A renormalized lower bound for the spin-½ XXZ chain with a Dzyaloshinskii–Moriya term

Each site n ∈ ℤ has a spin Sₙ of length ½ (ħ = 1), and

H = Σₙ [SˣₙSˣₙ₊₁ + SʸₙSʸₙ₊₁ + 0.5 SᶻₙSᶻₙ₊₁ + 0.25 (SᶻₙSˣₙ₊₁ − SˣₙSᶻₙ₊₁)].

Bound the ground-state energy per site, e, by consistent marginals that a matrix-product tensor compresses.

Bounds are rounded outwards (lower ones down, upper ones up). Gaps come from the printed numbers.

Turning every second spin by π about y makes the summand −SˣₙSˣₙ₊₁ + SʸₙSʸₙ₊₁ − 0.5 SᶻₙSᶻₙ₊₁ − 0.25 SᶻₙSˣₙ₊₁ + 0.25 SˣₙSᶻₙ₊₁, and all below is in that frame. Take the matrix-product state with A(↑) = [[5, −3], [−3, −1]] and A(↓) = [[5, 3], [3, −1]]. On the entries 11, 12, 22 of a symmetric M, its transfer map M → ΣAMAᵀ is [[50, 0, 18], [0, 8, 0], [18, 0, 2]], with leading eigenvalue 56. Contracting with the fixed point [[0.750, 0], [0, 0.250]] (shown rounded) on both sides gives ⟨SˣₙSˣₙ₊₁⟩ = 0.1605, ⟨SʸₙSʸₙ₊₁⟩ = −0.1469, ⟨SᶻₙSᶻₙ₊₁⟩ = 0.1125, ⟨SᶻₙSˣₙ₊₁⟩ = 0.0000 and ⟨SˣₙSᶻₙ₊₁⟩ = 0.0000, so e ≤ −0.3636. Bond dimension χ = 48 gives e ≤ −0.3854. The best product state found has −0.2500, which puts the correlation energy at about 0.1354. Gaps to −0.3854, in brackets below, are fractions of that.

Minimizing the energy over density matrices of a window whose left and right marginals agree gives e ≥ −0.646 on 2 sites (192%), −0.432 on 3 (34%), −0.432 on 4 (34%), −0.404 on 5 (14%), −0.404 on 6 (14%) and −0.396 on 7 (7.8%), the last in 3 s.

Beyond six sites, keep only ω = (1⊗W⊗1)ρ(1⊗W⊗1)ᵀ, of side 4χ², where W sends the inner spins to the product of their matrices: ↑↑ → [[34, −12], [−12, 10]], ↑↓ → [[16, 18], [−18, −8]], ↓↑ → [[16, −18], [18, −8]], ↓↓ → [[34, 12], [12, 10]], and so on. If R and L multiply in one more spin's matrix on the right and on the left, the next length's ω′ ⪰ 0 has tr_right ω′ = (1⊗R)ω(1⊗R)ᵀ and tr_left ω′ = (L⊗1)ω(L⊗1)ᵀ. The true state meets all these conditions whatever the tensor, so each entry below is a lower bound on e. A column ends when it stalls, closes the gap or grows costly.

sites | side of ρ | the tensor above | a χ = 3 tensor with energy −0.371 | a χ = 4 tensor with energy −0.374
8 | 256 | −0.396 (7.8%), 0.2 s | −0.396 (7.8%), 0.6 s | −0.396 (7.8%), 3 s
12 | 4096 | −0.3931 (5.7%), 0.4 s | −0.3905 (3.8%), 1 s | −0.3901 (3.5%), 10 s
16 | 65536 | −0.3928 (5.5%), 0.6 s | −0.3888 (2.5%), 2 s | −0.38801 (1.9%), 20 s
24 | 2²⁴ | −0.3927 (5.4%), 0.7 s | −0.3882 (2.1%), 3 s | −0.3870 (1.2%), 48 s
32 | 2³² | not run | −0.3882 (2.1%), 4 s | not run

Compression leaves a gap of 0.0016 at best in this table, 6.6 times smaller than the 0.0106 of seven full sites. A random χ = 2 tensor gives −0.3929 (5.5%) on 12 sites, which beats the tensor above there. Altogether −0.3870 ≤ e ≤ −0.3854. The lower bound comes from the table's entry for 24 sites and χ = 4, and the upper from the state with χ = 48, by separate certificates that are not printed.

uncertified mean, in the turned frame | optimum on 24 sites, χ = 4 | a trial state of large χ
SˣₙSˣₙ₊₁ | 0.1469 | 0.1463
SʸₙSʸₙ₊₁ | −0.1570 | −0.1564
SᶻₙSᶻₙ₊₁ | 0.1242 | 0.1233
SᶻₙSˣₙ₊₁ | 0.0419 | 0.0421
SˣₙSᶻₙ₊₁ | −0.0419 | −0.0421